The mean square radius and inner probability of a quark pair in the Cornell potential, for l = 0

One particle moves in the 3D continuum with H = −½∇² + V, where V = −3/(2r) + r. Its lowest state with angular momentum l = 0 is ψ, with energy E₀. Enclose the mean square radius ⟨r²⟩ and the inner probability P that r < 1, using trial functions that are exp(−κr) times a polynomial of n terms. Bounds are rounded outwards. Widths are taken from the printed bounds; other table entries, intermediate steps and diagnostics use unrounded values.

The bound τ is rounded up, except where it multiplies another number. The table's energies E are rounded up too.

As r is convex in 1/r, it lies above its tangent at r = 4/3, 8/3 − 16/(9r). So V ≥ 8/3 − 59/(18r), and the second l = 0 level is at least β = 8/3 − (59/18)²/8 = 3431/2592 ≈ 1.323.

Take the radial trial function φ = (1 + r)g, with g = exp(−5r/2). Averages over the density g²r² are [rᵏ] = (k + 2)!/(2×5ᵏ). Hφ = hg, with h = 3/8 − 17r/8 + r². The squared norm is 1 + 6/5 + 12/25 = 67/25, while [(1 + r)h] = 3/8 − 21/20 − 27/50 + 12/25 = −147/200 = −0.735 and [h²] = 9/64 − 153/160 + 1011/400 − 51/25 + 72/125 = 1983/8000 = 0.247875. So E ≈ −0.27425, which before rounding leaves the variance σ² ≈ 0.017276. By Temple and Eckart, φ's angle to ψ has tan θ ≤ τ = σ/(β − E) = 0.13144/1.5979 ≈ 0.0823.

A small angle alone does not bound an unbounded A. But expanding ⟨ψ|A|φ⟩ about either state shows that their means differ by at most τ(Δ + Δ_ψ), where Δ and Δ_ψ are the standard deviations of A in φ and ψ. For A = r², φ has ⟨A⟩ = 252/335 ≈ 0.7522 and ⟨A²⟩ = 10872/8375, so Δ = 0.8557. The gap limits ψ's spread: Aψ's excited part has the energy ½⟨A′²⟩, so Δ_ψ² ≤ ⟨A′²⟩/(2(β − E)) = 1.252⟨r²⟩. The unknown X = ⟨r²⟩ then obeys X ≤ 0.8226 + 0.09202√X, so X ≤ 0.9105. From below, A ≥ 0 is enough (Weinhold): ⟨A⟩ ≥ ⟨ψ|A|φ⟩²/0.7522 ≥ (0.7522 − 0.08225×0.8557)²/(0.7522(1 + τ²)) ≈ 0.6138.

In φ, P = 1 − (2427/67) exp(−5) ≈ 0.7559 = sin²(1.054). A projector's angle changes by at most θ ≤ 0.08207, so P lies in [0.682, 0.823].

Each row takes the round κ with the least τ, in a range set by a numerical estimate of ⟨r⟩, with round coefficients up to n = 2 and Ritz vectors beyond, all evaluated in exact rationals. The times leave out the search:
n | κ | ms | E | σ | τ | ⟨r²⟩ in φ | in ψ | P in φ | in ψ
1 | 7/4 | 0.3 | −0.236607 | 0.432 | 0.277 | 0.9796 | [0.39, 1.73] | 0.6792 | [0.413, 0.894]
2 | 5/2 | 0.4 | −0.274253 | 0.131 | 0.0823 | 0.7522 | [0.613, 0.911] | 0.7559 | [0.682, 0.823]
3 | 3 | 0.9 | −0.276818 | 0.0341 | 0.0214 | 0.7388 | [0.704, 0.777] | 0.7583 | [0.739, 0.777]
4 | 5/2 | 2 | −0.276998 | 0.0176 | 0.0110 | 0.7329 | [0.715, 0.753] | 0.7586 | [0.749, 0.768]
6 | 10/3 | 2 | −0.277032 | 0.00127 | 0.000796 | 0.7322 | [0.7309, 0.7336] | 0.7589 | [0.7582, 0.7596]
8 | 10/3 | 3 | −0.277032 | 0.000131 | 8.17×10⁻⁵ | 0.73217 | [0.73204, 0.73232] | 0.75889 | [0.75881, 0.75896]
12 | 10/3 | 7 | −0.277032 | 1.98×10⁻⁶ | 1.24×10⁻⁶ | 0.7321713 | [0.7321693, 0.7321735] | 0.7588870 | [0.7588859, 0.7588881]

The last intervals are 0.00057% and 0.00029% of their middles wide. Finite differences (uncertified) give ⟨r²⟩ = 0.7322 and P = 0.7589, and the rest of the spectrum from 2.01, so β keeps 70% of the gap. The worked φ's true tan θ is 0.026, against 0.083. For ⟨r²⟩, the true Δ_ψ is 0.783, against the last row's bound of 0.957.